Charge transfer with three strictly correlated electrons on 8 sites of a triangular lattice

A finite lattice model has three electrons, at most one per site. Along two unit vectors at 60°, the sites are A (2,0), B (0,1), C (1,1), D (6,0), E (7,0), F (6,1), G (7,1), H (6,2):

     A       D E
  B C         F G
               H

The Coulomb pair energy 36/r is rounded to w = 36, 21, 18, 9, 8, 7, 7, 6, 6, 5, 5 at squared distances r² = 1, 3, 4, 16, 21, 25, 28, 31, 36, 43, 49. For 0 ≤ x ≤ 0.95 the mean occupations are ρ = A 0.1, B x, C 0.1, D 0.5, E 0.95 − x, F 0.5, G 0.5, H 0.35. A plan is a mixture of configurations (lists of occupied sites) with these means, and V(x) is the least mean repulsion of any plan.

The pair energies are
   B  C D  E  F  G  H
A 21 36 9  7  8  6  7
B    36 6  5  6  5  5
C       8  6  7  6  6
D         36 36 21 18
E            36 36 21
F               36 36
G                  36

Lower bounds. For a potential u on the sites, let c be the least of repulsion minus summed u over the 56 configurations. Averaging over a plan gives V(x) ≥ c + Σ u_i ρ_i(x), a line of slope u_B − u_E. Each u below is optimal at the stated x, and a configuration that attains c is in brackets.
1. At x = 0, u = (4, 0, 2, 48, 63, 63, 61, 43) has c = 51 − 130 = −79 (AEF) and Σuρ = 161.5 − 63x, so V ≥ 82.5 − 63x.
2. At x = 0.95, u = (0, 12, 14, 10, 12, 25, 12, 9) has c = 35 − 37 = −2 (ABF) and Σuρ = 39.45, so V ≥ 37.45.
3. Lines 1 and 2 cross at x ≈ 0.72, where u = (3, 0, 2, 44, 46, 59, 46, 43) has c = 50 − 108 = −58 (AFG) and Σuρ = 133.75 − 46x, so V ≥ 75.75 − 46x.
4. Lines 1 and 3 cross at x ≈ 0.40, where u = (3, 0, 2, 46, 60, 61, 60, 43) has c = 49 − 123 = −74 (AEG) and Σuρ = 156.05 − 60x, so V ≥ 82.05 − 60x.
5. Lines 2 and 3 cross at x ≈ 0.83, where u = (3, 0, 2, 13, 15, 28, 15, 12) has c = 35 − 31 = 4 (ABF) and Σuρ = 46.95 − 15x, so V ≥ 50.95 − 15x.
6. Lines 1 and 4 cross at x = 0.15, where u = (3, 0, 2, 46, 61, 62, 61, 44) has c = 49 − 125 = −76 (AEG) and Σuρ = 158.35 − 61x, so V ≥ 82.35 − 61x.
7. Lines 1 and 6 cross at x ≈ 0.08, where u = (3, 0, 2, 47, 62, 62, 61, 43) has c = 49 − 126 = −77 (AEG) and Σuρ = 159.45 − 62x, so V ≥ 82.45 − 62x.

Upper bounds. At both ends, and wherever the highest line changes, a plan attains it:
x = 0: 0.35 DEH + 0.3 EFG + 0.1 CEF + 0.1 DEG + 0.05 AEF + 0.05 AEG + 0.05 DFG costs 0.35·75 + 0.3·108 + 0.1·49 + 0.1·93 + 0.05·51 + 0.05·49 + 0.05·93 = 82.5.
Lines 1 and 7, x = 0.05: 0.35 DEH + 0.25 EFG + 0.1 AEG + 0.1 CEF + 0.1 DFG + 0.05 BEF + 0.05 DEG costs 0.35·75 + 0.25·108 + 0.1·49 + 0.1·49 + 0.1·93 + 0.05·47 + 0.05·93 = 79.35.
Lines 7 and 6, x = 0.1: 0.35 DEH + 0.2 EFG + 0.15 DFG + 0.1 AEG + 0.1 CEF + 0.05 BEF + 0.05 BEG costs 0.35·75 + 0.2·108 + 0.15·93 + 0.1·49 + 0.1·49 + 0.05·47 + 0.05·46 = 76.25.
Lines 6 and 4, x = 0.3: 0.35 DEH + 0.15 BEF + 0.15 DFG + 0.1 AEG + 0.1 BFG + 0.1 CFG + 0.05 BEG costs 0.35·75 + 0.15·47 + 0.15·93 + 0.1·49 + 0.1·47 + 0.1·49 + 0.05·46 = 64.05.
Lines 4 and 3, x = 6.3/14 = 0.45: 0.35 DEH + 0.15 BDG + 0.15 BEF + 0.15 BFG + 0.1 AFG + 0.1 CFG costs 0.35·75 + 0.15·32 + 0.15·47 + 0.15·47 + 0.1·50 + 0.1·49 = 55.05.
Lines 3 and 5, x = 24.8/31 = 0.8: 0.35 BDH + 0.15 BDG + 0.15 BEF + 0.15 BFG + 0.1 AFG + 0.1 CFG costs 0.35·29 + 0.15·32 + 0.15·47 + 0.15·47 + 0.1·50 + 0.1·49 = 38.95.
Lines 5 and 2, x = 13.5/15 = 0.9: 0.35 BDH + 0.25 BFG + 0.15 BDG + 0.1 ABF + 0.1 CFG + 0.05 BEF costs 0.35·29 + 0.25·47 + 0.15·32 + 0.1·35 + 0.1·49 + 0.05·47 = 37.45.
x = 0.95: 0.35 BDH + 0.3 BFG + 0.15 BDG + 0.1 ABF + 0.05 BCF + 0.05 CFG costs 0.35·29 + 0.3·47 + 0.15·32 + 0.1·35 + 0.05·49 + 0.05·49 = 37.45.
Mixing neighbouring plans attains it in between, so V is exact throughout. Its greatest sag below its end-to-end chord is 6.11, and relative to that the largest gap was 88% with 2 lines, 17% with 3 or 4, 2.5% with 5 and 0.41% with 6.

At a kink two potentials are optimal, so their difference stops a combination of counts n from fluctuating:
x | slope | in every optimal plan
0.05 | −63 → −62 | n(BCGH) = 1
0.1 | −62 → −61 | n(H) − n(DE) = −1
0.3 | −61 → −60 | n(ABCD) = 1
0.45 | −60 → −46 | 7n(EG) + n(DF) = 8
0.8 | −46 → −15 | n(ABC) = 1
0.9 | −15 → 0 | n(BC) = 1
For any bias b between −46 and −15, V(x) − bx is least at x = 0.8.